37 particles with the inverse-cube repulsion 1/r³ in a periodic 2D cell

37 identical classical particles lie in a periodic cell of area 37, which is a square. They and their images interact by v(r) = 1/r³. Enclose e₀, the least value of the energy per particle e.

Bounds, including those on the frustration, are rounded outwards (lower ones down, upper ones up). Gaps come from the printed bounds.

The edges are 6.083, 6.083, and the wave exp(2πik·x) with indices (n₁ n₂) has k² = q/37, where q = n₁² + n₂². Take Ewald's split v = s + w with s = ∫ exp(−τr²) τ^(1/2) dτ/Γ(3/2) over τ > π, and let a hat denote the Fourier transform. Then e = b + ½ Σ s(r) + ½ Σ m ŵ(k). The first sum is over a particle's partners and images, averaged over particles, and the second over k ≠ 0, with m = |Σ exp(2πik·x)|²/1369. The constant is b = [ŵ(0) − w(0)]/2 = 4.18879. Both sums are nonnegative, so e₀ ≥ 4.188.

A Bravais lattice fits if its reciprocal basis has integer indices with determinant ±37. The best found are:
basis | q | first three r (partners) | ½ Σ s | ½ Σ m ŵ | e, at most
(1 6) (6 −1) | 37, 37 | 1 (4), 1.414 (4), 2 (4) | 0.20125 | 0.12677 | 4.5169
(5 3) (4 −5) | 34, 41 | 0.959 (2), 1.053 (2), 1.325 (2) | 0.20811 | 0.12993 | 4.5269
(5 −2) (1 7) | 29, 50 | 0.885 (2), 1.162 (2), 1.284 (2) | 0.287 | 0.168 | 4.644
(1 5) (7 −2) | 26, 53 | 0.838 (2), 1.197 (2), 1.405 (2) | 0.394 | 0.217 | 4.800
The best of 304 numerical descents is lower by 0.0379. A particle's nearest partners average 0.22 at 0.97, 1.68 at 0.98–1.02, 3.57 at 1.04–1.17, 0.11 at 1.20, 0.11 at 1.23 and 0.11 at 1.25, and its verified energy gives e₀ ≤ 4.4790.

Following Delsarte and Yudin, move a function g(x) = Σ g_k cos(2πk·x)/37 from the first sum to the second. Both stay nonnegative if g lies below s summed over images and g_k ≥ −ŵ(k), and the bound rises by [g₀ − g(0)]/2. Linear programs find g, and Taylor bounds on boxes prove the inequality. Gaps are relative to the 0.290 between b and the upper bound. Unused waves have g_k = 0, so their ½ Σ m ŵ is dropped, which is listed for the best trial on the same scale. The relaxed (dual) optimum can give an unused wave an impossible m ≤ −0.002, and the first with k² < 5.5 is named.
q up to | waves | lower bound | gap | dropped | violated | seconds
10 | 36 | 4.209 | 93% | 39% | m(3 2) = −0.55 | 0.1
20 | 68 | 4.302 | 61% | 39% | m(4 3) = −0.26 | 0.2
41 | 136 | 4.370 | 38% | 8.0% | m(5 5) = −0.0025 | 0.4
82 | 260 | 4.4479 | 11% | under 0.1% | m(7 6) = −0.041 | 0.3
122 | 384 | 4.4520 | 9.3% | under 0.1% | m(9 7) = −0.11 | 0.6
185 | 592 | 4.4524 | 9.2% | under 0.1% | m(14 1) = −0.054 | 0.9
So 4.4524 ≤ e₀ ≤ 4.4790.

Some waves of the best certificate, with m averaged over those related by symmetry (uncertified; 0 means zero within the solvers' tolerance):
indices | number | q | k | ŵ | ŵ + g_k | m, relaxed | m, trial
(1 0) | 4 | 1 | 0.164 | 7.13 | 7.86 | 0 | 3×10⁻⁵
(1 1) | 4 | 2 | 0.232 | 5.46 | 6.11 | 0 | 0.0001
(2 0) | 4 | 4 | 0.329 | 3.63 | 4.13 | 0 | 2×10⁻⁷
(4 3) | 8 | 25 | 0.822 | 0.227 | 0.145 | 0 | 0.0032
(5 0) | 4 | 25 | 0.822 | 0.227 | 0.148 | 0 | 5×10⁻⁶
(5 1) | 8 | 26 | 0.838 | 0.203 | 0.124 | 0 | 4×10⁻⁵
(5 2) | 8 | 29 | 0.885 | 0.146 | 0.0670 | 0 | 0.0044
(4 4) | 4 | 32 | 0.930 | 0.105 | 0.0305 | 0 | 0.013
(5 3) | 8 | 34 | 0.959 | 0.0850 | 0.017 | 0 | 0.038
(6 0) | 4 | 36 | 0.986 | 0.0687 | 0.00070 | 0 | 0.0037
(6 1) | 8 | 37 | 1.000 | 0.0618 | 0 | 0.024 | 0.033
(6 2) | 8 | 40 | 1.040 | 0.0452 | 0 | 0.19 | 0.10
(5 4) | 8 | 41 | 1.053 | 0.0407 | 0 | 0.23 | 0.25
(6 3) | 8 | 45 | 1.103 | 0.0270 | 0 | 0.13 | 0.096
(7 0) | 4 | 49 | 1.151 | 0.0180 | 0 | 0.20 | 0.089
(5 5) | 4 | 50 | 1.162 | 0.0163 | 0 | 0.0087 | 0.00032
(7 1) | 8 | 50 | 1.162 | 0.0163 | 0 | 0.082 | 0.097
(6 4) | 8 | 52 | 1.185 | 0.0133 | 0.0028 | 0 | 0.0015
(7 2) | 8 | 53 | 1.197 | 0.0120 | 0.0033 | 0 | 0.060
(7 3) | 8 | 58 | 1.252 | 0.00732 | 0.0085 | 0 | 0.00056
Over all waves, and from unrounded values, the trial's ½ Σ (ŵ + g_k) m is 52% of the gap, with 10% from (5 3), and its pairs' s − g is the rest.

The infinite triangular crystal has e = 4.4464. This cell provably frustrates it, by between 0.0060 and 0.033 per particle.